Error bounds on the number of promoted electrons in GeH₂⁺

GeH₂⁺ lies in the yz plane, with z pointing from Ge along the bisector of its two equal bonds. It has Ge–H = 1.57 Å and ∠HGeH = 120°. Ĥ is the Coulomb Hamiltonian of 5 electrons (28 more are frozen) in 6 orbitals: 8a₁² 4b₂² 9a₁¹ of Hartree–Fock (ROHF) in cc-pVDZ, and the 3 virtual combinations closest to the STO-3G space. Its rounded integrals define a finite-basis problem, not the continuum one. Energies are in mEh, with totals counted from E(ROHF) = −2076.150 Eh. The spin-averaged Fock levels are 8a₁ −948 (66% on Ge), 4b₂ −747 (56% on H), 9a₁ −442 (87% on Ge), 4b₁ −186 (100% on Ge), 10a₁ 75 (53% on H) and 5b₂ 178 (56% on Ge). Percentages are uncertified weights of orbitals on sets of like atoms and, below, of vectors in excitations i → a of the ROHF determinant (only the largest are listed).

ψ is the lowest of 59 ²A₁ states (in C₂v), and A is the number of promoted electrons, the total occupation of the orbitals that ROHF leaves empty. Operators are projected on these states. Enclose ⟨A⟩ in ψ from the means E, a and standard deviations σ, Δ of Ĥ, A in trial states φ: configuration interaction truncated by excitation rank. A sharp floor under the second level may be used. Bounds are rounded outwards. Widths are taken from the printed bounds; other table entries, intermediate steps and diagnostics use unrounded values.

As an exception, ratios quoted in the text come from the printed numbers. Bounds on sin θ are rounded up, and the worst-case cos θ down.

The one-electron matrix of A has the rounded eigenvalues 0 (×3), 1 (×3). Filling the unrounded ones from either end with 3 up spins and 2 down spins gives A₋ = 0 ≤ A ≤ A₊ = 5. The determinant is an eigenstate of A, with Δ = 0, and its σ² = 196² is 17% 8a₁ 4b₂ → 10a₁ 5b₂, 15% 4b₂² → 10a₁² and 14% 4b₂² → 5b₂². The second ²A₁ level (40% 9a₁ → 10a₁), rounded down, is β = 270. A verified Cholesky factorization of Ĥ − β plus a rank-one term proves that only ψ lies below it (this step needs the whole matrix, and is not timed below).

Write ψ = φ cos θ + χ sin θ, with χ ⊥ φ. Any admixture of levels above β adds to the spread of φ's energy, so (Temple, Eckart) tan θ ≤ σ/(β − E), which for CIS is 192.9/(270 + 1.7): at worst, sin θ = 0.580 and cos θ = 0.8146. If B ⪰ 0 has mean b in φ, Cauchy–Schwarz gives ⟨B⟩ ≥ ⟨ψ|B|φ⟩²/b ≥ (b cos θ − Δ sin θ)²/b for a positive bracket (Weinhold). Here a = 0.003 and Δ = 0.05821. For B = A the bracket is 0.003×0.8146 − 0.05821×0.580 = −0.031, which adds nothing to A₋. For B = 5 − A the bracket is 4.997×0.8146 − 0.05821×0.580 = 4.037, so ⟨A⟩ ≤ 5 − 4.037²/4.997 ≈ 1.74.

The same steps for each trial state, with the milliseconds taken to find it, give:
φ | dimension | ms | E | σ | a | Δ | sin θ ≤ | lower | upper
ROHF | 1 | <0.1 | 0.0 | 196 | 0.000 | 0 | 0.587 | A₋ | 1.73
CIS | 7 | 0.2 | −1.7 | 193 | 0.003 | 0.0582 | 0.580 | A₋ | 1.74
CISD | 27 | 0.1 | −36.1 | 43.4 | 0.063 | 0.335 | 0.141 | A₋ | 0.26
CISDT | 48 | 0.2 | −36.8 | 30.5 | 0.066 | 0.346 | 0.0989 | 0.01 | 0.19
CISDTQ | 58 | 0.4 | −37.3 | 4.06 | 0.069 | 0.355 | 0.0132 | 0.059 | 0.080

The width at CISDTQ is 30% of 0.0689, the distance from ROHF's 0 to the uncertified true 0.0689.

Diagonalization (uncertified) gives E₀ = −37.28 and ⟨A⟩ = 0.0689, and locates the slack. For some of the trial states, the table compares the bound on sin θ that an exact E₀ would allow with the true value, and then shows what the error χ is made of and how much it changes ⟨A⟩:
φ | E − E₀ | Eckart's √((E − E₀)/(β − E₀)) | true sin θ | χ | unsigned cosine of χ and (A − a)φ | linear term, sin 2θ ⟨χ, Aφ⟩ | ⟨A⟩ − a
CIS | 36 | 0.35 | 0.19 | 97% doubles | 0.022 | −0.00047 | 0.066
CISD | 1.1 | 0.061 | 0.028 | 64% triples | 0.22 | 0.0041 | 0.0064
CISDT | 0.45 | 0.039 | 0.015 | 95% quadruples | 0.16 | 0.0017 | 0.0026
CISDTQ | 0.0069 | 0.0048 | 0.0017 | 98% 5-fold excitations | 0.048 | 5.8×10⁻⁵ | 7.2×10⁻⁵

At CISD, the bound on sin θ is 5.0 times the truth: it allows for an error only 307 above E₀, while the root-mean-square excitation is 1540. For CISD, (A − a)φ is 95% doubles and χ mainly triples, and taking the two as parallel overstates the linear term 4.5-fold.

With CISDTQ's sin θ ≤ 0.0132, other observables are bounded too:
observable | range | ROHF | a | Δ | lower | upper
dipole moment μ_z, Σqz over all charges q, about the centre of nuclear charge (in D) | [−11.4, 15.2] | 0.16 | 0.20 | 3.86 | 0.09 | 0.31
quadrupole moment Θ_xx, ½Σq(3x² − r²) over all charges q, about the centre of nuclear charge (in ea₀²) | [−12.8, 11.6] | 1.5 | 1.45 | 3.68 | 1.35 | 1.55

Varying Ge–H, with new orbitals, CISDTQ gives:
Ge–H | β − E | σ | sin θ ≤ | range | a | Δ | lower | upper
1.40 Å | 377 | 2.78 | 0.00738 | [0, 5] | 0.0480 | 0.300 | 0.0437 | 0.0528
1.57 Å | 307 | 4.06 | 0.0132 | [0, 5] | 0.069 | 0.355 | 0.059 | 0.080
1.80 Å | 228 | 6.63 | 0.0291 | [0, 5] | 0.113 | 0.443 | 0.088 | 0.144
2.10 Å | 155 | 11.1 | 0.0716 | [0, 5] | 0.20 | 0.560 | 0.12 | 0.31
2.50 Å | 84 | 15.1 | 0.177 | [0, 5] | 0.32 | 0.675 | 0.11 | 0.70

So ⟨A⟩ rises at each step up to 1.80 Å.